Ising model on the square-octagon lattice, with J₁, J₂, J₃, J₄, J₆ and J₆′

The infinite square-octagon lattice consists of the integer points (x, y) with exactly one coordinate divisible by 3, with metric R² = x² + y². Each site has a spin σ = ±1, and H = Σ J σᵢσⱼ, counting each pair once, with couplings labelled by symmetry class.

class | R² | example | pairs per site
1 | 1 | (1,0) to (2,0) | 1/2
2 | 2 | (1,0) to (0,1) | 1
3 | 4 | (−1,0) to (1,0) | 1/2
4 | 5 | (2,0) to (0,1) | 2
6 | 9 | (−2,0) to (1,0) | 1
6′ | 9 | (0,1) to (3,1) | 1

Bound the ground-state energy per site, E₀, for (J₁, J₂, J₃, J₄, J₆, J₆′) = (5, 1, 2, −1, −1, 1), (4, 1, −2, 1, 1, −1), (−6, 2, 2, −1, 1, −1), (−10, 7, 4, 4, −6, 9) and (−5, 2, 1, 1, 1, 1).

With spatial averages C = ⟨σᵢσⱼ⟩, the energy per site is E = (1/2)J₁C₁ + J₂C₂ + (1/2)J₃C₃ + 2J₄C₄ + J₆C₆ + J₆′C₆′. An inequality that holds in every state of a small cluster can be averaged over all the cluster's symmetry images. That makes it a linear constraint on these moments in any configuration, periodic or not. Below, a, b, c, … are the values on a cluster's sites, in order, and brackets give the classes of their pairs. Each step adds a constraint that the last optimum violates, and minimizes E again. The steps were picked from a wider search, with the final certificate known.

For (5, 1, 2, −1, −1, 1), E = (5/2)C₁ + C₂ + C₃ − 2C₄ − C₆ + C₆′. Term by term, E ≥ −17/2 at the moments (C₁, C₂, C₃, C₄, C₆, C₆′) = (−1, −1, −1, 1, 1, −1).
On the right triangle a (−1,0), b (1,0), c (0,1) [ac, bc in class 2; ab in 3], ⟨(a+b+c)²⟩ = 3 + 4C₂ + 2C₃ ≥ 1, as the sum is odd, so L₁ = 1 + 2C₂ + C₃ ≥ 0. It was −2 at the last optimum; now linear programming gives E ≥ −15/2 at (−1, 0, −1, 1, 1, −1).
On the triangle a (1,0), b (2,0), c (0,1) [ab in 1; ac in 2; bc in 4], (a+b−c)² ≥ 1 gives L₂ = 1 + C₁ − C₂ − C₄ ≥ 0. It was −1; now E ≥ −13/2 at (−1, −1, 1, 1, 1, −1).
On (−1,0), (1,0), (2,0) [bc in 1; ab in 3; ac in 6], (b+c−a)² ≥ 1 gives L₃ = 1 + C₁ − C₃ − C₆ ≥ 0. It was −2; now E ≥ −11/2 at (−1, 0, −1, 0, 1, −1).
The certificate is E + 11/2 = (3/2)L₁ + 2L₂ + (1/2)L₃ + (1/2)(1 − C₆) + (1 + C₆′), in which no term is negative. From above, a search of periodic cells suggests σ = −1 only at (3,−1), (1,0), (4,0), (0,1), (3,2), (−1,3), (2,3), (0,4), with periods (6,0), (0,6) (16-site cell). Per cell 8 of 8, 8 of 16, 8 of 8, 16 of 32, 0 of 16 and 16 of 16 pairs are antiparallel, which matches the optimum, so E₀ = −11/2.
Relative to the ordering energy (a uniformly random configuration’s energy minus this one’s), 11/2, the gap went 55%, 36%, 18%, 0, and dropping one constraint reopens it to 55% (L₁), 36% (L₂) or 18% (L₃). For general couplings the multipliers are (J₂ − 2J₄)/2 on L₁, −2J₄ on L₂, (J₂ − J₃ − 2J₄)/2 on L₃, (J₁ − J₂ + J₃ + 6J₄)/2 on (1 + C₁), (J₃ + 2J₄ − J₂ − 2J₆)/2 on (1 − C₆) and J₆′ on (1 + C₆′). Varying J₄ alone, the proof holds for −1 ≤ J₄ ≤ −1/2.

For (4, 1, −2, 1, 1, −1), E = 2C₁ + C₂ − C₃ + 2C₄ + C₆ − C₆′. With L₁ to L₃, E ≥ −8 at (−1, −1, 1, −1, −1, 1).
On (−2,0), (1,0), (0,1) [bc in 2; ac in 4; ab in 6], (a+b+c)² ≥ 1 gives L₄ = 1 + C₂ + C₄ + C₆ ≥ 0. It was −2; now E ≥ −6 at (−1, 1, 1, −1, −1, 1).
On (1,0), (0,1), (3,1) [ab in 2; ac in 4; bc in 6′], (a−b+c)² ≥ 1 gives L₅ = 1 − C₂ + C₄ − C₆′ ≥ 0. It was −2; now E ≥ −5 at (−1, 0, 1, 0, −1, 1).
The certificate is E + 5 = (1/2)L₃ + (3/2)L₄ + (1/2)L₅ + (3/2)(1 + C₁) + (1/2)(1 − C₃) + (1/2)(1 − C₆′). Take σ = −1 only at (0,−1), (3,−1), (−1,0), (1,0), (0,1), (3,1), (−1,3), (1,3), with periods (6,0), (0,6) (16-site cell). Per cell 8 of 8, 8 of 16, 0 of 8, 16 of 32, 16 of 16 and 0 of 16 pairs are antiparallel, which matches the optimum, so E₀ = −5.
Relative to the ordering energy, 5, the gap went 60%, 20%, 0, and dropping one constraint reopens it to 20% (L₃), 60% (L₄) or 20% (L₅). The simpler choice of σ = −1 only where x + y ≡ 0 mod 2 (8-site cell) has moments (−1, 1, 1, −1, −1, −1), so the certificate's nonzero term is 1 − C₆′ = 2, and it lies (1/2)·2 = 1 above the lower bound.

For (−6, 2, 2, −1, 1, −1), E = −3C₁ + 2C₂ + C₃ − 2C₄ + C₆ − C₆′. With L₁ to L₅, E ≥ −8 at (1, −1, 1, 1, −1, 1).
On the sites of L₅, (a+b−c)² ≥ 1 gives L₆ = 1 + C₂ − C₄ − C₆′ ≥ 0. It was −2; now E ≥ −7 at (1, 0, −1, 1, −1, 0).
On the sites of L₄, (a+b−c)² ≥ 1 gives L₇ = 1 − C₂ − C₄ + C₆ ≥ 0. It was −1; now E ≥ −6 at (1, −1, 1, 1, −1, −1).
The certificate is E + 6 = L₁ + L₆ + L₇ + 3(1 − C₁). Take σ = −1 only at (1,0), (2,0), (0,1), (3,1), (0,2), (3,2), (1,3), (2,3), with periods (6,0), (0,6) (16-site cell). Per cell 0 of 8, 8 of 16, 8 of 8, 16 of 32, 16 of 16 and 0 of 16 pairs are antiparallel, and the moments are (1, 0, −1, 0, −1, 1), so E₀ = −6.
Relative to the ordering energy, 6, the gap went 33%, 17%, 0, and dropping one constraint reopens it to 33% (L₁), 33% (L₆) or 17% (L₇). The simpler choice of σ = −1 only where x − y ≡ 1, 2 mod 6 (8-site cell) has moments (1, 0, −1, 0, −1, −1), so the certificate's nonzero term is L₆ = 2, and it lies 2 above the lower bound.

For (−10, 7, 4, 4, −6, 9), E = −5C₁ + 7C₂ + 2C₃ + 8C₄ − 6C₆ + 9C₆′. With L₁ to L₇, E ≥ −33 at (1, −1, 1, −1, 1, −1).
On the sites of L₅, (a+b+c)² ≥ 1 gives L₈ = 1 + C₂ + C₄ + C₆′ ≥ 0. It was −2; now E ≥ −23 at (1, 1, −1, −1, 1, −1).
On the sites of L₃, (a+b−c)² ≥ 1 gives L₉ = 1 − C₁ + C₃ − C₆ ≥ 0. It was −2; now E ≥ −19 at (1, 1, 1, −1, 1, −1).
On the sites of L₂, (b+c−a)² ≥ 1 gives L₁₀ = 1 − C₁ − C₂ + C₄ ≥ 0. It was −2; now E ≥ −18 at (1, 0, 1, 0, 1, −1).
The certificate is E + 18 = (15/2)L₈ + 2L₉ + (1/2)L₁₀ + (5/2)(1 − C₁) + 4(1 − C₆) + (3/2)(1 + C₆′). Take σ = −1 only at (0,−1), (−1,0), (1,0), (2,0), (4,0), (0,1), (0,2), (0,4), with periods (6,0), (0,6) (16-site cell). Per cell 0 of 8, 8 of 16, 0 of 8, 16 of 32, 0 of 16 and 16 of 16 pairs are antiparallel, which matches the optimum, so E₀ = −18.
Relative to the ordering energy, 18, the gap went 83%, 28%, 5.6%, 0, and dropping one constraint reopens it to 83% (L₈), 22% (L₉) or 5.6% (L₁₀). As C₃ = 1 + L₉ − (1 − C₁) − (1 − C₆), and C₃ ≤ 1 always, any configuration within ε of E₀ has 1 − (2/5)ε ≤ C₃ ≤ 1.

For (−5, 2, 1, 1, 1, 1), E = −(5/2)C₁ + 2C₂ + (1/2)C₃ + 2C₄ + C₆ + C₆′. With L₁ to L₁₀, E ≥ −5 at (1, 0, −1, 0, −1, −1).
The certificate is E + 5 = L₄ + L₈ + (5/2)(1 − C₁) + (1/2)(1 + C₃). Take σ = −1 only where x − y ≡ 1, 2 mod 6 (8-site cell). Per cell 0 of 4, 4 of 8, 4 of 4, 8 of 16, 8 of 8 and 8 of 8 pairs are antiparallel, which matches the optimum, so E₀ = −5.
Relative to the ordering energy, 5, dropping one constraint reopens the gap to 20% (L₄) or 20% (L₈). For general couplings the multipliers are (J₂ − 2J₄)/2 on L₁, 2J₄ − J₆′ on L₄, J₆′ on L₈, 2J₄ − J₆ − J₆′ on L₉, (2J₆ + 2J₆′ − J₁ − 4J₄)/2 on (1 − C₁) and (J₃ + 2J₆ + 2J₆′ − J₂ − 2J₄)/2 on (1 + C₃). Varying J₂ alone, the proof holds for 2 ≤ J₂ ≤ 3. Above 3 the structure is beaten by σ = −1 only where x ≡ 1, 2 mod 3 (4-site cell), with moments (1, −1, 1, −1, 1, 1).

The searches whose results were kept took under 0.01 s, with candidate clusters and inequalities already listed.